The monomer–dimer gas on a three-dimensional net with coordination 6

The infinite net has sites A, B, C and D in each cell (r₁,r₂,r₃). The bonds are A–A(0,0,1), A–B, A–B(−1,0,0), A–C, A–D(−1,−1,0), B–B(0,0,1), B–C, B–D, C–C(0,0,1), C–D, C–D(−1,0,0), D–D(0,0,1) and their translates, where a bare letter means cell 0. Dimers cover bonds, no two sharing a site, with activity z = 1/2. Bound the pressure p = lim (ln Z)/N per site.

Bounds are rounded outwards (lower ones down, upper ones up). Gaps and percentages come from the printed numbers.

By Heilmann–Lieb the matching polynomial's roots are real, with squares x ≤ 4(6 − 1) = 20. So p is the mean of g(x) = ½ ln(1 + (1/2)x), whose derivatives alternate in sign. By Godsil, ⟨xᵏ⟩ counts closed walks of length 2k on the tree of self-avoiding paths.

From A or D, the paths of 1, 2, … steps number 6, 30, 148, 706, 3362, and the closed walks of 2, 4, … steps 6, 6² + 6×5 = 66, 6³ + 2×6×30 + 6×5² + 148 = 874, then 12680 and 194230.
From B or C, the paths of 1, 2, … steps number 6, 30, 146, 700, 3324, and the closed walks of 2, 4, … steps 6, 6² + 6×5 = 66, 6³ + 2×6×30 + 6×5² + 146 = 872, then 12612 and 192562.
With two rings of 3 bonds per cell, the mean first departs from that on the tree of all non-reversing paths at k = 3: 876 − 6×2/4 = 873.

For k = 0, 1, …, the moments mₖ = ⟨xᵏ⟩ begin 1, 6, 66, 873, 12646, 193396, 3066150, 49875958. The means of (20 − x)xᵏ begin 14, 54, 447, 4814, 59524, 801770.

A Gauss, Radau or Lobatto rule replaces the spectrum by a few weighted nodes with the same moments up to order K, fixing none, one or both ends of x's range as nodes. The others are the roots of a polynomial that is orthogonal under the weight which vanishes at those ends. The rule integrates a Hermite interpolant of g, whose remainder has one sign, so rules with a node at 0 give lower bounds and the others upper bounds.
K = 1: Lobatto gives (7/10) g(0) + (3/10) g(20), so p ≥ 0.359.
   Gauss gives g(6), so p ≤ 0.694.
K = 2: Radau gives (5/11) g(0) + (6/11) g(11), so p ≥ 0.510.
   Radau gives (98/113) g(27/7) + (15/113) g(20) ≈ 0.4659 + 0.1592, so p ≤ 0.626.
K = 3: Lobatto gives (557/1490) g(0) + 0.5565 g(149/18) + (147/2110) g(20) ≈ 0 + 0.45545 + 0.08353, so p ≥ 0.538.
   Gauss, from the roots of 10x² − 159x + 294, gives 0.6677 g(2.136) + 0.3323 g(13.76) ≈ 0.243 + 0.343, so p ≤ 0.586.
K = 4: Radau, from the roots of 294x² − 6086x + 24169, gives 0.2920 g(0) + 0.4870 g(5.358) + 0.2210 g(15.34) ≈ 0 + 0.3172 + 0.2387, so p ≥ 0.555.
   Radau, from the roots of 3342x² − 43258x + 60147, gives 0.5835 g(1.584) + 0.3767 g(11.36) + 0.03981 g(20) ≈ 0.170 + 0.358 + 0.048, so p ≤ 0.576.
K = 5: Lobatto, from the roots of 60147x² − 1062438x + 3432632, gives 0.2559 g(0) + 0.451705 g(4.25667) + 0.268462 g(13.4073) + 0.0238937 g(20) ≈ 0 + 0.257585 + 0.274059 + 0.028647, so p ≥ 0.5602.
   Gauss, from the roots of 21171x³ − 539724x² + 3353786x − 2983215, gives 0.482003 g(1.06413) + 0.36154 g(8.1182) + 0.15646 g(16.311) ≈ 0.10282 + 0.29306 + 0.17323, so p ≤ 0.5692.

Gaps are relative to the last row's midpoint, p ≈ 0.565, and K = 9 is skipped.
K | p ≥ | p ≤ | gap/p
6 | 0.5632 | 0.5673 | 0.73%
7 | 0.5640 | 0.5660 | 0.35%
8 | 0.56470 | 0.56559 | 0.16%
10 | 0.56501 | 0.56522 | 0.037%
11 | 0.565054 | 0.565154 | 0.018%
These rules and 11 exact moments took 2 s. The Mayer series begins 3/2 − 33/8 + 291/16 − 6323/64 ≈ −83.23, with growing terms. At K = 8, knowing only x ≤ 40 gives p ≤ 0.56580, and having no ceiling p ≤ 0.56597, which multiply the gap by 1.2 and 1.4.

The covered share of the sites is ρ = ⟨zx/(1 + zx)⟩. Its derivatives in x alternate too, and the rules without the top node are Padé approximants. These are the first few.
ρ ≤ 6z/(1 + 6z) = 0.7500
ρ ≥ 6z/(1 + 11z) ≥ 0.4615
ρ ≤ (60z + 294z²)/(10 + 159z + 294z²) ≤ 0.6350
ρ ≥ (1764z + 17112z²)/(294 + 6086z + 24169z²) ≥ 0.5501
ρ ≤ (127026z + 1841058z² + 2983215z³)/(21171 + 539724z + 3353786z² + 2983215z³) ≤ 0.5969
K = 11 gives 0.58082 ≤ ρ ≤ 0.58158. The Bethe approximation, which ignores rings, gives p ≈ 0.56541, and that lies 0.045% of p above the upper bound. As z → ∞, the upper rule for ½⟨ln x⟩ puts the entropy of close-packed dimers at most 0.5297 per site, where the Brègman–Kahn–Lovász bound ln(6!)/12 is 0.5483.